Gap of an XYZ ferromagnet at its factorizing field on the triangular lattice with a site on every edge

Spins ½ sit on the triangular lattice with a site on every edge (each corner site has 6 neighbours; each edge site has 2 neighbours). H sums a term h over the bonds: P + (2/3)Q, where P projects on 2|↑↑⟩ − 3|↓↓⟩ and Q on the singlet. Bound the least nonzero level Δ in the limit of large tori.

All bounds are rounded outwards (lower ones down, upper ones up). The percentage width comes from the printed bounds.

In Pauli matrices, h = 5/12 − (31/78)XX′ + (5/78)YY′ + (1/12)ZZ′ − (5/52)(Z + Z′). The two uniform products of |↑⟩ ± (√6/3)|↓⟩ have zero energy, and overlap by 1/5 per site.

Upper bounds. Call one ground state's spin 0 and the orthogonal spin 1. Then h gives 01 the energy 31/39 and 11 the energy 1/13, with amplitude 5/39 for 01 ↔ 10 and −√6/13 for 01 ↔ 11. Waves of a few flips become orthogonal to both ground states on large tori. One flip spread evenly over all sites costs 3 × 12/13 = 36/13. The normalized uniform waves of one flip on corner sites, one flip on edge sites and two on bonds have the matrix [[62/13,10√3/39,−6/13], [10√3/39,62/39,−2√3/13], [−6/13,−2√3/13,63/13]], whose lowest level gives Δ ≤ 1.52. The best one-flip Bloch wave found gives Δ ≤ 1.53. Bloch waves of all configurations within 1 move of one flip (10 per cell, 0.02 s) give 1.52, and 99.6% of the best one's weight is on single flips. Allowing up to 5 moves gains nothing in the first 3 digits.

Lower bounds come from H² ≥ γH. In H², products of disjoint bonds are ≥ 0, and adjacent ones obey {h,h′} ≥ −c(h + h′), with c set by the worse parity sector of three spins:
on ↓↑↑, ↑↓↑, ↑↑↓, ↓↓↓: h + h′ = [[25,−13,0,−18], [−13,26,−13,0], [0,−13,25,−18], [−18,0,−18,54]]/39, {h,h′} = [[312,−325,493,−720], [−325,338,−325,468], [493,−325,312,−720], [−720,468,−720,1458]]/1521, c = 181/975
Also (2/3)h ≤ h² ≤ h. So each bond is left with γ = 2/3 − 6 × 181/975 ≈ −0.45, which proves nothing.

Knabe's argument squares the star of bonds at each site, which counts each adjacent pair once and each h² twice. The star of 6 at corner sites has gap ≥ 0.761 and the star of 2 at edge sites has gap 25/39. Then each bond is left with γ = 0.761 + 25/39 − 1, and Δ ≥ 0.402.
The hexagons of bonds have gap ≥ 1.11. Square each instead, with weight 1/2 so that no product is overcounted, correct the count of h², and pay c for the adjacent pairs left over. Then each bond is left with γ = 1 × 1.11 − 4 × 181/975, and Δ ≥ 0.367.

A semidefinite program instead splits H² − γH, sharing out its nearby products and each P and Q among clusters so that every cluster's operator is ≥ 0:
clusters added | shapes so far | unknown weights | Δ ≥ | seconds
three connected sites | 2 | 4 | fails (≈ −0.29) | 0.01
a site with its neighbours and all their mutual bonds | 3 | 7 | 0.586 | 0.1
loops of 6 sites | 4 | 13 | 1.07 | 0.2
all connected sets of 4 | 7 | 34 | 1.21 | 0.2
all connected sets of 5 | 19 | 147 | 1.34 | 0.4
Without the products of disjoint bonds, the last row would give 0.596.

So 1.34 ≤ Δ ≤ 1.52, a width of 12% of the upper bound.